Sturmian bounds for H₁₇¹⁶⁺ as a centred octagonal antiprism

Nucleus 1 (charge 1) is at (0,0,0); nuclei 2–9 (charge 1) are at height z = 1, 1.3 from the z axis, at azimuths 0°, 45°, …, 315°; nuclei 10–17 (charge 1) are at height z = −1, 1.3 from the z axis, at azimuths 22.5°, 67.5°, …, 337.5°. They are held fixed. An electron in ℝ³, at distances r₁, …, r₁₇ from them, has H = −½Δ − 1/r₁ − … − 1/r₁₇ in atomic units. We enclose its ground energy E.

Certified bounds are rounded outwards (lower ones down, upper ones up), and the ratios Mv/v up for E's lower bound and down for its upper one. Gaps and percentages of −E come from the printed bounds.

The point group D₈d makes the sites within {2–17} equivalent. The table gives the distances Rᵢⱼ, the potential of the other charges Zⱼ, and ⟨H⟩ (rounded up) in each nucleus's own 1s orbital. Distances, overlaps and matrices are shown rounded, but used unrounded.
site | to 1 | to 2–17 | Σ Zⱼ/Rᵢⱼ | 1s energy
1 | – | 1.64 (×16) | 9.76 | −9.28
2 | 1.64 | 0.995 (×2), 1.84 (×2), 2.06 (×2), 2.40 (×2), 2.47 (×2), 2.6, 2.95 (×2), 3.24 (×2) | 8.00 | −7.70
Site 1 gives E ≤ −9.28, and merging all 17 units of charge gives E ≥ −144.5.

In the inner product of −½Δ + k²/2, k/rᵢ = Σₙ Pᵢₙ/n, where Pᵢₙ projects on the n² Sturmians of shell n about site i (hydrogen orbitals, all with exponent k). So H ≥ −k²/2 exactly when K = Σ ZᵢPᵢₙ/n is at most k (Birman–Schwinger). Past shell N, replacing 1/n by 1/(N+1) raises K and gives a lower bound on E, while replacing it by 0 gives an upper bound. As Σₙ Pᵢₙ = 1, either leaves a finite matrix.

For N = 1, K ≤ 8.5 + ½Σ ZᵢPᵢ₁, and that sum's nonzero eigenvalues are those of Mᵢⱼ = S(Rᵢⱼ)Zⱼ, with the overlap S(R) = (1+kR)e^(−kR). For a positive v, the top one lies between the least and greatest (Mv)ᵢ/vᵢ (Collatz–Wielandt). At k = 9.1, S(0.995) = 0.0012 and the rest are under 0.0005. With v = 1 the greatest ratio is 1.003. So K ≤ 8.5 + 1.003/2 ≤ 9.1, and E ≥ −41.405.
For the upper bound, K ≥ Σ ZᵢPᵢ₁. At k = 2.25, S(0.995) = 0.345, S(1.64) = 0.117, S(1.84) = 0.082, S(2.06) = 0.054, S(2.40) = 0.029, S(2.47) = 0.025, S(2.6) = 0.020, S(2.95) = 0.010 and S(3.24) = 0.0056. Here are M, with its columns summed over equivalent sites, and a v:
M | 1 | 2–17 | v | Mv/v
1 | 1 | 1.873 | 4 | 2.405
2 | 0.117 | 2.123 | 3 | 2.279
So K reaches 2.279 ≥ 2.25, and E ≤ −2.53125.

More shells, with k tuned, give these bounds in interval arithmetic. Only functions invariant under D₈d are needed, as the ground state is positive.
N | functions | tail 17/(N+1) | lower | upper | gap/(−E) | time
1 | 2 | 17/2 | −40.6 | −2.5 | 378% | 30 ms
2 | 6 | 17/3 | −20.2 | −4.2 | 159% | 30 ms
3 | 14 | 17/4 | −13.2 | −5.9 | 73% | 30 ms
4 | 26 | 17/5 | −10.9 | −7.6 | 33% | 30 ms
6 | 68 | 17/7 | −10.12 | −9.76 | 3.6% | 40 ms
8 | 140 | 17/9 | −10.081 | −10.041 | 0.40% | 60 ms
12 | 410 | 17/13 | −10.0724 | −10.0655 | 0.069% | 0.5 s
16 | 904 | 1 | −10.0710 | −10.0680 | 0.030% | 1.8 s
20 | 1692 | 17/21 | −10.0704 | −10.0688 | 0.016% | 6.5 s
From N = 12 to 20 the gap falls like N^−2.9. The upper bound passes site 1's −9.28 by N = 6. An uncertified Ritz calculation in 510 Gaussians gives −10.0682, a weaker upper bound.

A cut only misprices the weight beyond it. Here, uncertified, are the N = 20 trial state's weights ⟨Pᵢₙ⟩ in percent, the Gaussians' ⟨1/rᵢ⟩ = −∂E/∂Zᵢ, and the same derivative of the N = 2 lower bound.
site | n=1 | 2 | 3 | 4 | 5 | 6 | 7 | n>7 | ⟨1/rᵢ⟩ | at N=2
1 | 24.6 | 36.3 | 25.5 | 10.6 | 2.4 | 0.4 | 0.1 | 0.1 | 1.35 | 2.09
2 | 1.3 | 5.3 | 14.1 | 25.0 | 28.3 | 18.2 | 5.7 | 2.1 | 0.609 | 2.34
So ⟨−½Δ⟩ ≈ −10.07 + 1.35 + 16×0.609 ≈ 1.0. Cutting only some sites from 12 shells to 2 drops the lower bound from −10.08 to −20.06 for {2–17} (99% of −E) and −10.11 for {1} (0.30%).

Changing the charge of {1}, at N = 12:
charge | E
0.25 | [−9.1801, −9.1730]
0.5 | [−9.4542, −9.4478]
0.75 | [−9.7500, −9.7438]
1 | [−10.0724, −10.0655]
1.25 | [−10.4274, −10.4181]
1.5 | [−10.822, −10.807]
E is concave in it, with slope −⟨1/r₁⟩. So the chords from 1 to 0.75 and 1.25 prove 1.2 ≤ ⟨1/r₁⟩ ≤ 1.45.